Kambe's coupling scheme for a Heisenberg magnet on a graph of six sites and 14 bonds

Site i has spin sᵢ and spin vector Sᵢ (ħ = 1). Find the lowest eigenvalue E₀, and the fields h at which the magnetization jumps when −hΣᵢ Sᵢᶻ is added, for
  (a) H = 6S₁·S₂ + 4S₁·S₃ + 4S₁·S₄ + 3S₁·S₅ + 3S₁·S₆ + 4S₂·S₃ + 4S₂·S₄ + 3S₂·S₅ + 3S₂·S₆ + 4S₃·S₄ + 3S₃·S₅ + 3S₃·S₆ + 3S₄·S₅ + 3S₄·S₆, with all spins 1/2
  (b) H = 3S₁·S₂ + 5S₁·S₃ + 5S₁·S₄ + S₁·S₅ + S₁·S₆ + 5S₂·S₃ + 5S₂·S₄ + S₂·S₅ + S₂·S₆ + 5S₃·S₄ + S₃·S₅ + S₃·S₆ + S₄·S₅ + S₄·S₆, with all spins 1/2
  (c) H = 2S₁·S₂ + 2S₁·S₃ + 2S₁·S₄ + 3S₁·S₅ + 3S₁·S₆ + 2S₂·S₃ + 2S₂·S₄ + 3S₂·S₅ + 3S₂·S₆ − S₃·S₄ + 3S₃·S₅ + 3S₃·S₆ + 3S₄·S₅ + 3S₄·S₆, with spin 1 on sites 1, 2, 3 and 4; 1/2 on sites 5 and 6
  (d) H = S₁·S₂ + 2S₁·S₃ + 2S₁·S₄ + 3S₁·S₅ + 3S₁·S₆ + 2S₂·S₃ + 2S₂·S₄ + 3S₂·S₅ + 3S₂·S₆ + 2S₃·S₄ + 3S₃·S₅ + 3S₃·S₆ + 3S₄·S₅ + 3S₄·S₆, with all spins 1

(a) Let A = S₁ + S₂, B = S₃ + S₄, C = A + B, D = S₅ + S₆, S = C + D. Then
  H = 6S₁·S₂ + 4S₃·S₄ + 4A·B + 3C·D = A² + (1/2)C² − (3/2)D² + (3/2)S² − 15/2.
These squares commute, a group of spin p has the square p(p + 1), and only the triangle rule ties their spins. For each spin of each group, keep the least sum of the terms within it, with the spins of its two parts that reach it:
  For A, spin 0 gives 0; 1 gives 2
  For B, spin 0 gives 0; 1 gives 0
  For C, spin 0 from (0, 0) gives 0; 1 from (0, 1) gives 1; 2 from (1, 1) gives 2 + 3 = 5
  For D, spin 0 gives 0; 1 gives −3
  For S, spin 0 from (1, 1) gives 1 − 3 = −2; 1 from (0, 1) gives −3 + 3 = 0; 2 from (1, 1) gives 1 − 3 + 9 = 7; 3 from (2, 1) gives 5 − 3 + 18 = 20

So E₀ = −2 − 15/2 = −19/2, at total spin 0. Minimizing each square separately would give −21/2, 11% too low. The slopes of the lower convex hull of the last line are the fields: the magnetization jumps to 1 at h = 2, to 2 at h = 7 and to 3 at h = 13.

(b) With the same groups,
  H = 3S₁·S₂ + 5S₃·S₄ + 5A·B + C·D = −A² + 2C² − (1/2)D² + (1/2)S² − 6.
The least partial sums are
  For A, spin 0 gives 0; 1 gives −2
  For B, spin 0 gives 0; 1 gives 0
  For C, spin 0 from (1, 1) gives −2; 1 from (1, 0) gives −2 + 4 = 2; 2 from (1, 1) gives −2 + 12 = 10
  For D, spin 0 gives 0; 1 gives −1
  For S, spin 0 from (0, 0) gives −2; 1 from (0, 1) gives −2 − 1 + 1 = −2; 2 from (1, 1) gives 2 − 1 + 3 = 4; 3 from (2, 1) gives 10 − 1 + 6 = 15

So E₀ = −2 − 6 = −8, at total spin 0 or 1. Minimizing each square separately would give −9, 13% too low. The magnetization jumps to 2 at h = 6 and to 3 at h = 11.

(c) With the same groups,
  H = 2S₁·S₂ − S₃·S₄ + 2A·B + 3C·D = −(3/2)B² − (1/2)C² − (3/2)D² + (3/2)S² − 2.
The least partial sums are
  For A, spin 0 gives 0; 1 gives 0; 2 gives 0
  For B, spin 0 gives 0; 1 gives −3; 2 gives −9
  For C, spin 0 from (2, 2) gives −9; 1 from (1, 2) gives −9 − 1 = −10; 2 from (0, 2) gives −9 − 3 = −12; 3 from (1, 2) gives −9 − 6 = −15; 4 from (2, 2) gives −9 − 10 = −19
  For D, spin 0 gives 0; 1 gives −3
  For S, spin 0 from (1, 1) gives −10 − 3 = −13; 1 from (2, 1) gives −12 − 3 + 3 = −12; 2 from (3, 1) gives −15 − 3 + 9 = −9; 3 from (4, 1) gives −19 − 3 + 18 = −4; 4 from (4, 1) gives −19 − 3 + 30 = 8; 5 from (4, 1) gives −19 − 3 + 45 = 23

So E₀ = −13 − 2 = −15, at total spin 0. Minimizing each square separately would give −24, 60% too low. The magnetization jumps to 1 at h = 1, to 2 at h = 3, to 3 at h = 5, to 4 at h = 12 and to 5 at h = 15.

(d) With the same groups,
  H = S₁·S₂ + 2S₃·S₄ + 2A·B + 3C·D = −(1/2)A² − (1/2)C² − (3/2)D² + (3/2)S² − 6.
The least partial sums are
  For A, spin 0 gives 0; 1 gives −1; 2 gives −3
  For B, spin 0 gives 0; 1 gives 0; 2 gives 0
  For C, spin 0 from (2, 2) gives −3; 1 from (2, 1) gives −3 − 1 = −4; 2 from (2, 0) gives −3 − 3 = −6; 3 from (2, 1) gives −3 − 6 = −9; 4 from (2, 2) gives −3 − 10 = −13
  For D, spin 0 gives 0; 1 gives −3; 2 gives −9
  For S, spin 0 from (2, 2) gives −6 − 9 = −15; 1 from (3, 2) gives −9 − 9 + 3 = −15; 2 from (4, 2) gives −13 − 9 + 9 = −13; 3 from (4, 2) gives −13 − 9 + 18 = −4; 4 from (4, 2) gives −13 − 9 + 30 = 8; 5 from (4, 2) gives −13 − 9 + 45 = 23; 6 from (4, 2) gives −13 − 9 + 63 = 41

So E₀ = −15 − 6 = −21, at total spin 0 or 1. Minimizing each square separately would give −28, 33% too low. The magnetization jumps to 2 at h = 2, to 3 at h = 9, to 4 at h = 12, to 5 at h = 15 and to 6 at h = 18.